Where the heavier nuclei go in HeH₄⁵⁺ as a piece of the face-centred cubic lattice

Sites 1–5 are fixed at (0,0,0), (1,1,0), (2,0,0), (3,1,0) and (3,2,1), in units of 0.9/√2. Arrangement I has He on 1; II has He on 2; III has He on 3; IV has He on 4; V has He on 5. The other sites hold protons. An electron in ℝ³ has H = −½Δ − Σ Zᵢ/rᵢ in atomic units, Zᵢ being the 5 charges and rᵢ its distances to them. How do I, II, III, IV and V rank by the ground energy E, and by E + U with the nuclear repulsion U?

Bounds are rounded outwards (lower ones down, upper ones up). Differences and the percentage come from the printed bounds.

First, each one's point group, its repulsion, and the upper bound from an atomic orbital exp(−Zᵢrᵢ) on the best site:
I (C₁): U = 5/0.9 + 3/√1.62 + 2/√2.43 + 2/√4.05 + 2/√5.67 is in [11.029307, 11.029308]. Site 1 feels the potential 1/0.9 + 1/1.27 + 1/2.01 + 1/2.38 ≈ 2.82, and gives E ≤ −4.71.
II (C₁): U = 6/0.9 + 3/√1.62 + 3/√2.43 + 1/√4.05 + 1/√5.67 is in [11.865054, 11.865055]. Site 2 feels the potential 2/0.9 + 1/1.27 + 1/1.56 ≈ 3.65, and gives E ≤ −5.45.
III (C₁): U = 6/0.9 + 3/√1.62 + 3/√2.43 + 1/√4.05 + 1/√5.67 is in [11.865054, 11.865055]. Site 3 feels the potential 2/0.9 + 1/1.27 + 1/1.56 ≈ 3.65, and gives E ≤ −5.45.
IV (C₁): U = 6/0.9 + 3/√1.62 + 2/√2.43 + 2/√4.05 + 1/√5.67 is in [11.720458, 11.720459]. Site 4 feels the potential 2/0.9 + 1/1.27 + 1/2.01 ≈ 3.51, and gives E ≤ −5.31.
V (C₁): U = 5/0.9 + 2/√1.62 + 4/√2.43 + 1/√4.05 + 2/√5.67 is in [11.029730, 11.029731]. Site 5 feels the potential 1/0.9 + 2/1.56 + 1/2.38 ≈ 2.81, and gives E ≤ −4.71.

By Lieb's monotonicity theorem, E can't fall if none of the 10 distances shrinks. No matching of equal nuclei does that for any two of I, II, III, IV and V.

Write E = −k²/2. Relative to −½Δ + k²/2, each k/rᵢ has the eigenvalue 1/n on the nth shell of Sturmians (hydrogen orbitals with exponent k) about its site. Raising these to 1/(N+1) past shell N can only strengthen the attraction, and dropping them only weaken it, so finite matrices enclose E (Birman–Schwinger). The table has these enclosures, and how many of the 10 pairs they order.
N | I | II | III | IV | V | by E | by E+U | time
2 | [−6.01, −4.02] | [−6.27, −4.47] | [−6.29, −4.50] | [−6.24, −4.39] | [−5.97, −4.01] | 0 | 0 | 0.2 s
4 | [−5.33, −5.02] | [−5.80, −5.56] | [−5.83, −5.59] | [−5.72, −5.42] | [−5.31, −5.00] | 6 | 4 | 0.3 s
6 | [−5.255, −5.167] | [−5.748, −5.680] | [−5.778, −5.712] | [−5.656, −5.572] | [−5.234, −5.149] | 8 | 6 | 0.8 s
9 | [−5.234, −5.205] | [−5.733, −5.709] | [−5.763, −5.739] | [−5.637, −5.610] | [−5.214, −5.185] | 9 | 8 | 10 s

N = 9 leaves open I/V in E, and I/V, III/IV in E + U. The ground state is invariant under its point group, and the same shells give a floor ρ under the second invariant level. So an invariant Gaussian trial function with variance σ² has Temple's E ≥ ⟨H⟩ − σ²/(ρ − ⟨H⟩).
I: 565 functions (26 s) give E ≤ ⟨H⟩ ≤ −5.223010 and σ² ≤ 0.000145; with ρ = −4.09, E(I) ≥ −5.223010 − 0.000145/1.13301 ≥ −5.22314.
III: 565 functions (27 s) give E ≤ ⟨H⟩ ≤ −5.7537512 and σ² ≤ 0.000165; with ρ = −3.81, E(III) ≥ −5.7537512 − 0.000165/1.9437512 ≥ −5.753837.
IV: 565 functions (28 s) give E ≤ ⟨H⟩ ≤ −5.626980 and σ² ≤ 0.000216; with ρ = −4.02, E(IV) ≥ −5.626980 − 0.000216/1.60698 ≥ −5.62712.
V: 565 functions (29 s) give E ≤ ⟨H⟩ ≤ −5.202973 and σ² ≤ 0.000151; with ρ = −4.11, E(V) ≥ −5.202973 − 0.000151/1.092973 ≥ −5.20312.

With the best bounds above, the differences in E are II − III in [0.020, 0.045], IV − II in [0.081, 0.107], I − IV in [0.40384, 0.40411] and V − I in [0.01989, 0.02017]. So III < II < IV < I < V. The widest enclosure is 4.4% of the least difference between III and V, 0.5506312. The differences in E + U are V − I in [0.02031, 0.02060], IV − V in [0.26658, 0.26687], III − IV in [0.01773, 0.01797] and II − III in [0.020, 0.045]. So I < V < IV < III < II.